Order of two Bloch levels at k = (0, 1, 0) in a face-centred orthorhombic lattice with space group Fddd

A particle in the infinite continuum has H = −∇² + V, with

V = −0.8 C₁
C₁ = sin(x + y) sin z + cos(x − y) cos z

The coordinates are the phases bᵢ·r of the conventional cell's reciprocal basis, so ∇² = ∂x² + 0.75∂y² + 1.25∂z², with energies in units of ħ²b₁²/2m. Reciprocal vectors G = (h, j, l) have integer entries that are all even or all odd, and |G|² = h² + 0.75j² + 1.25l².

At Bloch vector k = (0, 1, 0), sector A is odd under (x, y, z) → (−x, −y, −z) and (x + π/2, −y, z + π/2). Sector B is odd under (−x + π/2, y, −z + π/2) and (−x, −y, −z). Bound their lowest levels, E_A and E_B, and Δ = E_B − E_A.

Bounds are rounded outwards (lower ones down, upper ones up). Percentages, and bounds on Δ for this V, come from the printed numbers.

Term by term V ≥ −(0.8×2) = −1.6, and subdividing the cell proves V ≥ v = −1.14.

Sector A has symmetrized waves of kinetic energy 0.75, 2.25, 4.75, …, of which seven are needed.

function | kinetic energy t | mean square
f₁ = sin y | 0.75 | 1/2
f₂ = sin(x + z) | 2.25 | 1/2
f₃ = sin 2x cos y | 4.75 | 1/4
f₄ = sin(x + z) cos 2y | 5.25 | 1/4
f₅ = cos(x − z) sin 2y | 5.25 | 1/4
f₆ = cos y sin 2z | 5.75 | 1/4
f₇ = cos(2x + 2z) sin y | 9.75 | 1/4

C₁f₁ = (1/2) f₂ − (1/2) f₄ + (1/2) f₅
Vf₁ = −0.4 f₂ + 0.4 f₄ − 0.4 f₅
C₁f₂ = (1/2) f₁ + (1/2) f₃ + (1/2) f₆ − (1/2) f₇
Vf₂ = −0.4 f₁ − 0.4 f₃ − 0.4 f₆ + 0.4 f₇

So f₁ has energy θ = 0.75, and squared couplings (after normalization) w₂ = 0.4² = 0.16, w₄ = 0.4²/2 = 0.08 and w₅ = 0.4²/2 = 0.08. Orthogonal to f₁ and f₂, H ≥ t + v ≥ 4.75 − 1.14 = 3.61. So E = 0.603 is a lower bound if the Schur complement of H − E on f₁ and f₂ is nonnegative. Each other function lowers that by at most the product of its couplings over t + v − E, which leaves 1/2 × [[a, b], [b, c]], with
a = 0.147 − 0.16/3.507 ≥ 0.1013
c = 1.647 − 0.08/3.007 − 0.08/4.007 − 0.08/8.007 ≥ 1.5904
b = −0.4
As a > 0 and ac ≥ b², E_A ≥ 0.603. From above, f₁ + u f₂ has energy (0.75 − 0.8 u + 2.25 u²)/(1 + u²), and u = 0.25 gives E_A ≤ 0.650.

Sector B starts at t = 2.25, 4.75, 5.25, …, of which nine are needed.

function | t | mean square
g₁ = sin(x − z) | 2.25 | 1/2
g₂ = cos 2x sin y | 4.75 | 1/4
g₃ = cos(x + z) sin 2y | 5.25 | 1/4
g₄ = sin(x − z) cos 2y | 5.25 | 1/4
g₅ = sin y cos 2z | 5.75 | 1/4
g₆ = sin(2x − 2z) cos y | 9.75 | 1/4
g₇ = sin(3x + z) | 10.25 | 1/2
g₈ = sin(3x + z) cos 2y | 13.25 | 1/4
g₉ = cos(3x − z) sin 2y | 13.25 | 1/4

C₁g₁ = −(1/2) g₂ + (1/2) g₅ + (1/2) g₆
Vg₁ = 0.4 g₂ − 0.4 g₅ − 0.4 g₆
C₁g₂ = −(1/4) g₁ + (1/4) g₃ + (1/4) g₄ + (1/4) g₇ − (1/4) g₈ + (1/4) g₉
Vg₂ = 0.2 g₁ − 0.2 g₃ − 0.2 g₄ − 0.2 g₇ + 0.2 g₈ − 0.2 g₉

Here θ = 2.25, and w₂ = 0.4²/2 = 0.08, w₅ = 0.4²/2 = 0.08 and w₆ = 0.4²/2 = 0.08. Keeping g₁ and g₂, with E = 2.1729 below 5.25 − 1.14:
a = 0.0771 − 0.08/2.4371 − 0.08/6.4371 ≥ 0.03184
c = 1.28855 − 0.04/1.9371 − 0.04/6.9371 − 0.04/9.9371 ≥ 1.2581
b = 0.2
As a > 0 and ac ≥ b², E_B ≥ 2.1729. From above, g₁ + u g₂ has energy (2.25 + 0.4 u + 2.375 u²)/(1 + 0.5 u²), and u = −0.16 gives E_B ≤ 2.2185.

So far 1.5229 ≤ Δ ≤ 1.6155, which already puts A lower. Now let P project on a sector's n functions of least kinetic energy, listed above or not. Ritz's upper bound ignores the rest. Schur's lower bound keeps the couplings to them, but lowers V to −1.14 among them. Aronszajn's lowers W = V + 1.14 ≥ 0 to WP(PWP)⁻¹PW, and also bounds the second level, which Temple's inequality needs.

sector | n | Ritz (upper) | Schur | Aronszajn | Temple | (upper − best lower)/splitting | time
A | 1 | 0.75 | 0.46 | 0.50 | 0.28 | 16% | 4 ms
A | 3 | 0.649 | 0.604 | 0.606 | 0.550 | 2.7% | 4 ms
A | 7 | 0.61544 | 0.61446 | 0.61449 | 0.61064 | 0.060% | 4 ms
A | 17 | 0.614606 | 0.614582 | 0.614582 | 0.614414 | 0.0015% | 5 ms
B | 1 | 2.250 | 2.150 | 2.157 | 2.086 | 5.9% | 4 ms
B | 4 | 2.219 | 2.173 | 2.175 | 2.151 | 2.8% | 4 ms
B | 9 | 2.18535 | 2.18507 | 2.18508 | 2.18419 | 0.017% | 4 ms
B | 20 | 2.1851122 | 2.1851026 | 2.1851027 | 2.1850431 | 0.00060% | 5 ms

Hence 1.5704967 ≤ Δ ≤ 1.5705302, and A is lower. Among all the levels at this k (uncertified), E_A is shared by bands 1 and 2 and E_B is shared by bands 3 and 4.

First-order perturbation theory gives Δ = 1.5. Second order gives 0.75 − 0.16/1.5 − 0.16/4.5 ≈ 0.60778 for A, which is provably too low, by about 0.43% of |Δ|. For B it gives 2.25 − 0.08/2.5 − 0.08/3.5 − 0.08/7.5 ≈ 2.18448, which is provably too low, by about 0.040% of |Δ|.

With λV in place of V, the two unrounded second-order sums predict Δ ≈ 1.5 + 0.0767 λ².

λ | predicted | certified Δ
−1 | 1.58 | [1.57, 1.58]
0.25 | 1.50 | [1.50, 1.51]
0.5 | 1.52 | [1.51, 1.52]
1 | 1.58 | [1.57, 1.58]
2 | 1.81 | [1.73, 1.74]
4 | 2.73 | [2.10, 2.11]